Weighted clusters for the transverse-field Ising ferromagnet on the pendant-spin lonsdaleite lattice, J = (−1, −1, −1), h = 1.5

Spins 1/2 with Pauli matrices X, Y, Z sit on the infinite lonsdaleite lattice with one extra site hanging from every site. Its 3D cell has eight sites (A1 to A4, B1 to B4), and A2(−1,0,0) is A2 shifted by (−1,0,0) cells. Each cell's twelve bonds form three symmetry classes:
class 1, J₁ = −1: A1–A2, A1–A2(−1,0,0), A1–A2(0,1,0), A3–A4, A3–A4(−1,0,0), A3–A4(0,1,0) (making sheets)
class 2, J₂ = −1: A1–A3, A2–A4(0,0,−1) (making dimers)
class 3, J₃ = −1: A1–B1, A2–B3, A3–B4, A4–B2 (to the pendant sites, making dimers)
H = Σ J ZᵢZⱼ − h Σ Xᵢ counts each bond once, with h = 1.5. Bound the ground-state energy per site, e.

Bounds are rounded outwards (lower ones down, upper ones up), and a tiny safety margin can shift even round values. Gaps and percentages come from the printed numbers.

Let z₁, z₂, z₃ be the means of ⟨ZZ⟩ over each class and x(A), x(B) those of ⟨X⟩ over each letter's sites. Then e = −0.75 z₁ − 0.25 z₂ − 0.5 z₃ − 0.75 x(A) − 0.75 x(B). A site's X term anticommutes with its half of its bonds, of norm 2.5 at an A site and 0.5 at a B site. Their squares add, so e ≥ −(1/2)√(1.5² + 2.5²) − (1/2)√(1.5² + 0.5²) ≥ −2.2484.

Any state bounds e from above. These repeat a unit along the given cell vectors, perhaps with commuting or disjoint gates on top, so that interval arithmetic can evaluate them on the infinite lattice.
optimized unit | repeated by | e ≤
eight unentangled spins | (1,0,0) (0,1,0) (0,0,1) | −2.0247
eight spins with 12 commuting gates exp(−iθSᶻSᶻ), one a bond, in local axes | (1,0,0) (0,1,0) (0,0,1) | −2.0294
one 16-site cluster | (1,2,0) (1,0,0) (0,0,1) | −2.0290
one 16-site cluster joined by two 4-site gates | (1,2,0) (1,0,0) (0,0,1) | −2.0294

For Anderson's cluster bound, spread one cell's total couplings, −6 for z₁, −2 for z₂, −4 for z₃, −6 for x(A) and −6 for x(B), over the matching terms in a cluster, to make an operator W. Averaged over its symmetry copies, ⟨W⟩ = 8e in the ground state, so e ≥ λ/8 for its lowest eigenvalue λ. The weights can be tuned, and other terms added with weights that cancel over equivalent places, since neither changes that average. These are five of 36 clusters tried with tuned weights, each the best trade-off of bound and simplicity in its size range, except III, picked as a weaker contrast:
I, A1 with its five neighbours: A1, A3, B1, A2, A2(−1,0,0), A2(0,1,0)
II, a class-2 bond with six of its eight neighbours: A1, A3, B1, B4, A2(−1,0,0), A2(0,1,0), A4(−1,0,0), A4(0,1,0)
III, a class-1 bond with four of its eight neighbours and two further sites: A1, A2, B1, B3, A3, A4(0,0,−1), B4, B2(0,0,−1)
IV, a class-2 bond with its eight neighbours: A1, A3, B1, B4, A2, A4, A2(−1,0,0), A2(0,1,0), A4(−1,0,0), A4(0,1,0)
V, A1 with its five neighbours and seven further sites: A1, A3, B1, B4, A2, A2(−1,0,0), A2(0,1,0), B3, B3(−1,0,0), B3(0,1,0), A4, A4(−1,0,0), A4(0,1,0)

The table has certified lower bounds on e, with the number of free weights in brackets. The gap is from a row's best bound to the best trial state's energy, relative to that energy's magnitude, 2.0294.
cluster | sites | bonds by class | equal weights | tuned weights | added pair terms | added three-site terms | gap | seconds
I | 6 | 3+1+1 | −2.0886 | −2.0375 (2) | none free | none free | 0.40% | 0.2
II | 8 | 4+1+2 | −2.0830 | −2.0352 (1) | none free | none free | 0.29% | 0.3
III | 8 | 1+2+4 | −2.1368 | −2.0479 (3) | −2.0473 (8) | −2.0473 (22) | 0.88% | 0.3
IV | 10 | 6+1+2 | −2.1047 | −2.0324 (1) | none free | none free | 0.15% | 0.5
V | 13 | 6+1+5 | −2.0908 | −2.0310 (8) | −2.0305 (32) | not run | 0.054% | 25
On V, tuned weights close 97% of the gap from −2.0908 and added pair terms 0.81%. The 6 sites of I beat the 8 of III by 0.0098.

Number the sites of I from 1 to 6. Each row's terms share its weight evenly.
for | terms | equal weight | mean in a ground state of that W | tuned weight
z₁ | 1–4, 1–5, 1–6 | −6 | 0.817 | −6
z₂ | 1–2 | −2 | 0.817 | −2
z₃ | 1–3 | −4 | 0.542 | −4
x(A) | 1 | −1.2 | 0.221 | −3.5
x(A) | 2 | −1.2 | 0.564 | −0.6
x(A) | 4, 5, 6 | −3.6 | 0.564 | −1.9
x(B) | 3 | −6 | 0.839 | −6
Equal weights let x(A) be 0.221 on site 1 but 0.564 on the equivalent site 2. Tuning gives these two terms the weights −3.5 and −0.60, and both means become 0.383 in a mixture of the tuned W's lowest states. With these rounded weights, interval Cholesky factorization proves W ≥ −16.2998, so e ≥ −2.0375.

The best lower bound is the table's entry for V with added pair terms, whose certificate isn't printed. So −2.0305 ≤ e ≤ −2.0294. Quantum Monte Carlo on 1152 sites at temperature 1/10 gives an uncertified −2.0298 ± 0.0004.

Retuning cluster IV, without added terms, at other values of h gives these bounds, beside some of its uncertified means:
h | e ≥ | x(A) | x(B)
0 | −1.5001 | 0.00 | 0.00
0.5 | −1.5720 | 0.10 | 0.45
1 | −1.7624 | 0.22 | 0.72
2 | −2.3631 | 0.52 | 0.92
2.5 | −2.7506 | 0.70 | 0.96
3.5 | −3.6453 | 0.89 | 0.98
Used as a trial state at another h, the original ground state has energy e + (−0.5 x(A) − 0.5 x(B))(h − 1.5), which can't be below that row's bound. Since e ≤ −2.0294, h = 2 gives 0.5 x(A) + 0.5 x(B) ≤ (−2.3631 + 2.0294)/(−0.5) ≤ 0.668 and h = 1 gives 0.5 x(A) + 0.5 x(B) ≥ (−1.7624 + 2.0294)/0.5 ≥ 0.534.